A sum of squares for a Heisenberg magnet on an open ladder of three rungs

Site i has spin sᵢ and spin vector Sᵢ (ħ = 1). Enclose the lowest eigenvalue E₀ of
  (a) H = 2S₁·S₂ + S₁·S₃ + S₂·S₄ + S₃·S₄ + 2S₃·S₅ + 2S₄·S₆ + 2S₅·S₆, with all spins 1/2
  (b) H = S₁·S₂ + S₁·S₃ + S₂·S₄ + 2S₃·S₄ + S₃·S₅ + S₄·S₆ + S₅·S₆, with all spins 1/2

Bounds are rounded outwards (lower ones down, upper ones up). Percentages come from the rounded numbers as printed.

(a) The aim is to write the energy as a constant plus squares A†A, whose means cannot be negative. Write [i j] for 4Sᵢ·Sⱼ. For spins ½, [i j]² = 3 − 2[i j] and [i j][j k] + [j k][i j] = 2[i k]. H is unchanged by the site permutation (1 2)(3 4)(5 6). Average the ground state over the group that this generates, and write ≃ between operators that then have equal means. Let K = 4H ≃ 2[1 2] + 2[1 3] + [3 4] + 4[3 5] + 2[5 6], and take
  A₁ = [1 2] − [1 6] − 2[2 6] + 2[3 6] − [4 6]
    A₁² = 33 + 2[1 2] − 10[2 6] − 6[1 6] + 4[1 2][3 6] − 2[1 2][4 6] − 4[1 3] + 2[1 4] − 8[2 3] + 4[2 4] − 8[3 6] − 4[3 4] − 2[4 6] ≃ 33 + 2[1 2] − 10[1 5] − 6[1 6] + 4[1 2][3 6] − 2[1 2][3 5] − 6[1 4] − 8[3 6] − 4[3 4] − 2[3 5]
  A₂ = 13 + 3[1 2] + 2[1 3] + [3 5] − 2[3 6]
    A₂² = 223 + 60[1 2] + 44[1 3] + 24[3 5] − 60[3 6] + 12[2 3] + 6[1 2][3 5] − 12[1 2][3 6] + 4[1 5] − 8[1 6] − 4[5 6] ≃ 223 + 60[1 2] + 44[1 3] + 24[3 5] − 60[3 6] + 12[1 4] + 6[1 2][3 5] − 12[1 2][3 6] + 4[1 5] − 8[1 6] − 4[5 6]
  A₃ = 10 + 3[1 2] + 11[2 3] + 7[2 4] + 9[2 5] + 9[2 6]
    A₃² = 1123 + 42[1 2] − 22[2 3] + 42[2 4] + 18[2 5] + 18[2 6] + 66[1 3] + 42[1 4] + 54[1 5] + 54[1 6] + 154[3 4] + 198[3 5] + 198[3 6] + 126[4 5] + 126[4 6] + 162[5 6] ≃ 1123 + 42[1 2] + 20[1 4] + 108[1 3] + 72[1 6] + 72[1 5] + 154[3 4] + 324[3 5] + 324[3 6] + 162[5 6]
  A₄ = 4 + [3 5] + [5 6]
    A₄² = 22 + 6[3 5] + 6[5 6] + 2[3 6]
Let W = 8A₁² + 3A₂² + A₃² + 15A₄², and compare it with the energy term by term:
operator | coefficient in W | in 120K
[1 2] | 8·2 + 3·60 + 42 = 238 | 240
[1 3] | 3·44 + 108 = 240 | 240
[3 4] | 8·(−4) + 154 = 122 | 120
[3 5] | 8·(−2) + 3·24 + 324 + 15·6 = 470 | 480
[5 6] | 3·(−4) + 162 + 15·6 = 240 | 240
[1 5] | 8·(−10) + 3·4 + 72 = 4 | 0
[1 6] | 8·(−6) + 3·(−8) + 72 = 0 | 0
[1 2][3 6] | 8·4 + 3·(−12) = −4 | 0
[1 2][3 5] | 8·(−2) + 3·6 = 2 | 0
[1 4] | 8·(−6) + 3·12 + 20 = 8 | 0
[3 6] | 8·(−8) + 3·(−60) + 324 + 15·2 = 110 | 0
1 | 8·33 + 3·223 + 1123 + 15·22 = 2386 | 0
So 120K ≃ W − 2386 + 2[1 2] − 2[3 4] + 10[3 5] − 4[1 5] + 4[1 2][3 6] − 2[1 2][3 5] − 8[1 4] − 110[3 6]. As ⟨W⟩ ≥ 0 and each bracket is −3 or 1, 4E₀ ≥ (−2386 − 6 − 2 − 30 − 4 − 12 − 18 − 8 − 110)/120 = −322/15 ≥ −21.4667.

For an upper bound, take 2a + 3b + c, where a = (1,2)(3,4)(5,6), b = (1,2)(3,5)(4,6), c = (1,3)(2,4)(5,6) are products of singlets (↑↓ − ↓↑)/√2. Between two of them, Sᵢ·Sⱼ is −3/4 or 3/4 times the overlap if their bonds link i to j in an odd or even number of steps, and otherwise 0. So
  ⟨a|H|a⟩ = (3/4)(−2 − 1 − 2) = −15/4
  ⟨a|b⟩ = 1/2, ⟨a|H|b⟩ = (3/8)(−2 − 1 − 2 − 2 − 2) = −27/8
  ⟨a|c⟩ = 1/2, ⟨a|H|c⟩ = (3/8)(−2 − 1 − 1 − 1 − 2) = −21/8
  ⟨b|H|b⟩ = (3/4)(−2 − 2 − 2) = −9/2
  ⟨b|c⟩ = 1/4, ⟨b|H|c⟩ = (3/16)(−2 − 1 − 1 − 1 − 2 − 2 − 2) = −33/16
  ⟨c|H|c⟩ = (3/4)(−1 − 1 − 2) = −3
and ⟨H⟩ = [4·(−15/4) + 12·(−27/8) + 4·(−21/8) + 9·(−9/2) + 6·(−33/16) − 3]/[4 + 12·(1/2) + 4·(1/2) + 9 + 6·(1/4) + 1] = −975/188 ≤ −5.1861.

Hence −5.3667 ≤ E₀ ≤ −5.1861, a gap of 3.5% of the trial energy's depth below the spectrum's mean (at 0). Numerically (uncertified) E₀ ≈ −5.2396, so the lower bound has 70% of the slack.

(b) H is unchanged by the site permutations (1 5)(2 6) and (1 2)(3 4)(5 6). Average the ground state over the group that these generate, and write ≃ between operators that then have equal means. Let K = 4H ≃ 2[1 2] + 4[1 3] + 2[3 4], and take
  A₁ = 5 − 2[4 5] + [5 6]
    A₁² = 40 − 28[4 5] + 8[5 6] − 4[4 6] ≃ 40 − 28[1 4] + 8[1 2] − 4[1 3]
  A₂ = 8 + [1 3] − [2 3] + 2[3 4] + 3[3 5] + 3[3 6]
    A₂² = 136 + 14[1 3] − 18[2 3] + 24[3 4] + 30[3 5] + 30[3 6] − 2[1 2] + 4[1 4] + 6[1 5] + 6[1 6] − 4[2 4] − 6[2 5] − 6[2 6] + 12[4 5] + 12[4 6] + 18[5 6] ≃ 136 + 52[1 3] + 28[1 4] + 24[3 4] + 16[1 2]
Let W = A₁² + A₂²:
operator | in W | in 12K
[1 2] | 8 + 16 = 24 | 24
[1 3] | −4 + 52 = 48 | 48
[3 4] | 24 | 24
[1 4] | −28 + 28 = 0 | 0
1 | 40 + 136 = 176 | 0
So 12K ≃ W − 176. As ⟨W⟩ ≥ 0, 4E₀ ≥ −44/3 ≥ −14.6667.

For an upper bound, take 3a + 2b + 2c, where a = (1,2)(3,4)(5,6), b = (1,2)(3,5)(4,6), c = (1,3)(2,4)(5,6). So
  ⟨a|H|a⟩ = (3/4)(−1 − 2 − 1) = −3
  ⟨a|b⟩ = 1/2, ⟨a|H|b⟩ = (3/8)(−1 − 2 − 1 − 1 − 1) = −9/4
  ⟨a|c⟩ = 1/2, ⟨a|H|c⟩ = (3/8)(−1 − 1 − 1 − 2 − 1) = −9/4
  ⟨b|H|b⟩ = (3/4)(−1 − 1 − 1) = −9/4
  ⟨b|c⟩ = 1/4, ⟨b|H|c⟩ = (3/16)(−1 − 1 − 1 − 2 − 1 − 1 − 1) = −3/2
  ⟨c|H|c⟩ = (3/4)(−1 − 1 − 1) = −9/4
and ⟨H⟩ = [9·(−3) + 12·(−9/4) + 12·(−9/4) + 4·(−9/4) + 8·(−3/2) + 4·(−9/4)]/[9 + 12·(1/2) + 12·(1/2) + 4 + 8·(1/4) + 4] = −111/31 ≤ −3.5806.

Hence −3.6667 ≤ E₀ ≤ −3.5806, a gap of 2.4% of the trial energy's depth below the spectrum's mean (at 0). Numerically E₀ ≈ −3.6180, so the lower bound has 57% of the slack.